A lower bound on the ¹P° energy of Sn⁴⁶⁺, starting from three moments of the distance between electrons

In Sn⁴⁶⁺, N = 4 electrons move around a fixed nucleus of charge Z = 50. In atomic units their nonrelativistic Hamiltonian is H = Σ h_i + Σ 1/r_ij, with h = −½∇² − Z/r and the second sum over the 6 pairs. We bound E, the lowest energy with total spin S = 0, orbital angular momentum L = 1 and odd parity, in the continuum and not just in a basis set. H conserves those and the z components of S and L, so we fix them all. States and levels of H always mean those of this sector. Working is shown rounded, but the final bounds have been verified in interval arithmetic from the exact integrals. Bounds on E are rounded outwards, and the windows between them come from the printed numbers. Some other working uses unrounded values, so its last digits may not match, and a number printed as zero may only be small.

Shells and pairs
The levels of h are −Z²/2n², which is −1250 for the K shell (1s) and −312.5 for the L shell (2s and 2p). Call everything orthogonal to them external, or X. There h ≥ −Z²/18 = −138.9. The lowest occupation of the shells is K²L², with a one-electron energy of −(5/4)Z² = −3125. Its only ¹P° term comes from the configuration 1s² 2s 2p.

The mean of any function of r₁₂ in a pair state is a combination of the direct and exchange radial integrals F^k and G^k of its k-th Legendre component. For Z = 1 these are:
integral | r₁₂ | 1/r₁₂ | 1/r₁₂²
F⁰(1s,1s) | 35/16 | 5/8 | 2/3
F⁰(1s,2s) | 1007/162 | 17/81 | 0.09007
G⁰(1s,2s) | −896/19683 | 16/729 | 512/10935
F⁰(1s,2p) | 2549/486 | 59/243 | 0.08833
G¹(1s,2p) | −896/2187 | 112/2187 | 256/3645
F⁰(2s,2p) | 2001/256 | 83/512 | 17/420
G¹(2s,2p) | −837/256 | 45/512 | 3/56

They scale as 1/Z, Z and Z². Here are the pair states at Z = 50, with the mean number of pairs that the ¹P° term has in each.
pair | number | integrals | ⟨r₁₂⟩ | ⟨1/r₁₂⟩ | ⟨1/r₁₂²⟩
1s² ¹S | 1 | F⁰ | 0.04375 | 31.25 | 1667
1s2s ¹S | 1/2 | F⁰ + G⁰ | 0.1234 | 11.59 | 342.2
1s2s ³S | 3/2 | F⁰ − G⁰ | 0.1252 | 9.396 | 108.1
1s2p ¹P° | 1/2 | F⁰ + (1/3)G¹ | 0.1022 | 12.99 | 279.4
1s2p ³P° | 3/2 | F⁰ − (1/3)G¹ | 0.1076 | 11.29 | 162.3
2s2p ¹P° | 1 | F⁰ + (1/3)G¹ | 0.1345 | 9.570 | 145.8

The upper bound
Summed over the pairs, the repulsion is 31.25 + (1/2)·11.59 + (3/2)·9.396 + (1/2)·12.99 + (3/2)·11.29 + 9.570 = 84.1, so the hydrogenic state has the energy −3040.9. With Z − q in place of Z in its orbitals, it has −(5/4)(Z² − q²) + 1.683(Z − q). That is least at q = 0.673, and gives E ≤ −3041.4. Hydrogenic orbitals with the separate charges 49.7 for 1s, 48.7 for 2s and 48.2 for 2p, made orthogonal in order of n, give E ≤ −3041.7.

A first lower bound
Bazley's inequality says that 1/r₁₂ ≥ Π(Π r₁₂ Π)⁻¹Π for any projector Π on pair states. For each pair we may choose Π according to where the other electrons are, since that commutes with everything that acts on the pair. Take Π to project on the KK, KL or LL pair states, whichever makes the number of K electrons 2. The resulting Hamiltonian conserves the occupation of the shells. With two K electrons, each pair within the K and L shells keeps a repulsion of 1/⟨r₁₂⟩. All other pairs keep nothing.

In K²L² the repulsion kept is 22.86 + (1/2)·8.103 + (3/2)·7.985 + (1/2)·9.788 + (3/2)·9.291 + 7.433 = 65.2, which gives an energy of −3059.8. In K²LX, the K and L electrons must have spin 1/2. Of such terms, 1s² 2s ²S keeps the least repulsion, 22.86 + (1/2)·8.103 + (3/2)·7.985 = 38.9. In the same way, each other occupation that occurs in the sector has a floor under its energy.
occupation | one-electron energy ≥ | lowest term | repulsion kept | floor
K²LX | −2951.4 | 1s² 2s ²S | 38.9 | −2912.5
K²X² | −2777.8 | 1s² ¹S | 22.9 | −2754.9
KL³ | −2187.5 | – | 0 | −2187.5
KL²X | −2013.9 | – | 0 | −2013.9
KLX² | −1840.3 | – | 0 | −1840.3
L⁴ | −1250.0 | – | 0 | −1250.0
L³X | −1076.4 | – | 0 | −1076.4
L²X² | −902.8 | – | 0 | −902.8
Of the remaining occupations that symmetry doesn't rule out, KX³ has the lowest floor, −1666.7.
Every floor is higher, so E ≥ −3059.9.

Spending the spare energy
The other occupations have energy to spare, and we can trade it for more repulsion in the lowest one. Write V = 1/r₁₂, W = Π(Π r₁₂ Π)⁻¹Π and Q = 1 − Π. Bazley's inequality loses Δ = ΠVΠ − W. For any operator Y, expanding (1 − r₁₂Y)†V(1 − r₁₂Y) ≥ 0 gives V ≥ Y + Y† − Y†r₁₂Y. With Y = (1 − τ)W + τVΠ, that is V ≥ ΠVΠ − (1 − τ)²Δ + τ(QVΠ + ΠVQ). The last term takes the pair out of Π, and we remove it by completing a square with any κ > 0:
V ≥ ΠVΠ − (1 − τ)²Δ − τ²σ²/κ − κQ, where σ² = ΠV²Π − (ΠVΠ)².
The best τ is Δκ/(Δκ + σ²), which recovers τΔ. In return, a pair that is outside Π now attracts with strength κ. We use this only where the other electrons' shells are those of K²L² less a pair in Π, with its own κ and τ for KK, KL and LL pairs, and keep Bazley's inequality elsewhere.

For example, 1s2p ³P° has Δ = 11.29 − 1/0.1076 = 2.00 and σ² = 162.3 − 11.29² = 34.9. For small κ a class of pairs recovers about κΔ²/σ². Q can be divided as well. Let a pair with both electrons external pay κ′ in place of κ. If σ′² is the share of σ² that comes from such states, then σ²/κ becomes (σ² − σ′²)/κ + σ′²/κ′. Finding σ′² takes further exact integrals, beyond the three moments. Summed over the pairs:
pairs | Δ | σ² | σ′² | Δ²/σ²
KK | 8.39 | 690 | 479 | 0.10
KL | 8.46 | 241 | 89.2 | 0.30
LL | 2.14 | 54.2 | 32.1 | 0.084

Each other occupation pays for every pair whose removal leaves the same shells as removing a pair from K²L². Its spare energy, the height of its floor above −3059.8, has to cover both that payment and the gain in the bound.
occupation | spare energy | payment
K²LX | 147.3 | 2κ_KL + κ_LL
K²X² | 304.9 | κ′_LL
KL³ | 872.3 | 3κ_KK + 3κ_KL
KL²X | 1046 | κ_KK + 2κ_KL
KLX² | 1220 | κ′_KL
L⁴ | 1810 | 6κ_KK
L³X | 1983 | 3κ_KK
L²X² | 2157 | κ′_KK

The occupation with the least to spare for each payment is K²LX. A unit of its spare energy buys at first 0.30/2 = 0.15 from KL pairs or 0.084 from LL pairs, if κ′ = κ. It pays nothing for KK pairs, so only the other occupations limit κ_KK. We optimize the prices in several forms, to two digits, and note which occupation has the least left over.
form | κ_KK | κ_KL | κ_LL | κ′_KK | κ′_KL | κ′_LL | least left over | gain
all equal | 45 | 45 | 45 | 45 | 45 | 45 | K²LX | 9.5
only KK pairs | 280 | 0 | 0 | 280 | 0 | 0 | KL³ | 6.5
only KK and KL pairs | 210 | 67 | 0 | 210 | 67 | 0 | K²LX | 12.0
only KK and LL pairs | 280 | 0 | 130 | 280 | 0 | 130 | K²LX | 8.3
κ′ = κ in each class | 230 | 50 | 34 | 230 | 50 | 34 | K²LX | 12.8
all free | 230 | 52 | 28 | 2100 | 1200 | 280 | K²LX | 15.1

The proof
KK pairs: σ²/κ is 211/230 + 479/2100 = 1.15, so take τ = 0.88 ≈ 8.39/(8.39 + 1.15). The loss is 0.12²·8.39 + 0.88²·1.15 = 1.01.
KL pairs: σ²/κ is 152/52 + 89.2/1200 = 3.00, so take τ = 0.74 ≈ 8.46/(8.46 + 3.00). The loss is 0.26²·8.46 + 0.74²·3.00 = 2.21.
LL pairs: σ²/κ is 22.2/28 + 32.1/280 = 0.906, so take τ = 0.70 ≈ 2.14/(2.14 + 0.906). The loss is 0.30²·2.14 + 0.70²·0.906 = 0.636.
So K²L² keeps a repulsion of 84.1 − 3.8 = 80.3, for an energy of −3044.7. After paying, the lowest other floors are −2912.5 − 2·52 − 28 = −3044.5 for K²LX, −1840.3 − 1200 = −3040.3 for KLX² and −2754.9 − 280 = −3034.9 for K²X².

Result
−3044.8 ≤ E ≤ −3041.7. The window of 3.1 is 3.7% of the hydrogenic state's repulsion, where Bazley's inequality alone left 18.2. For comparison, we try the hydrogenic states of four other terms, each at its best q. Only 1s² 2s² with 1s² 2p² ¹S comes out below our window. It has a repulsion of 1.559Z, so with q = 0.624 its energy is at most −3047.5. That proves that the lowest ¹P° state lies at least 2.7 above the lowest ¹S state.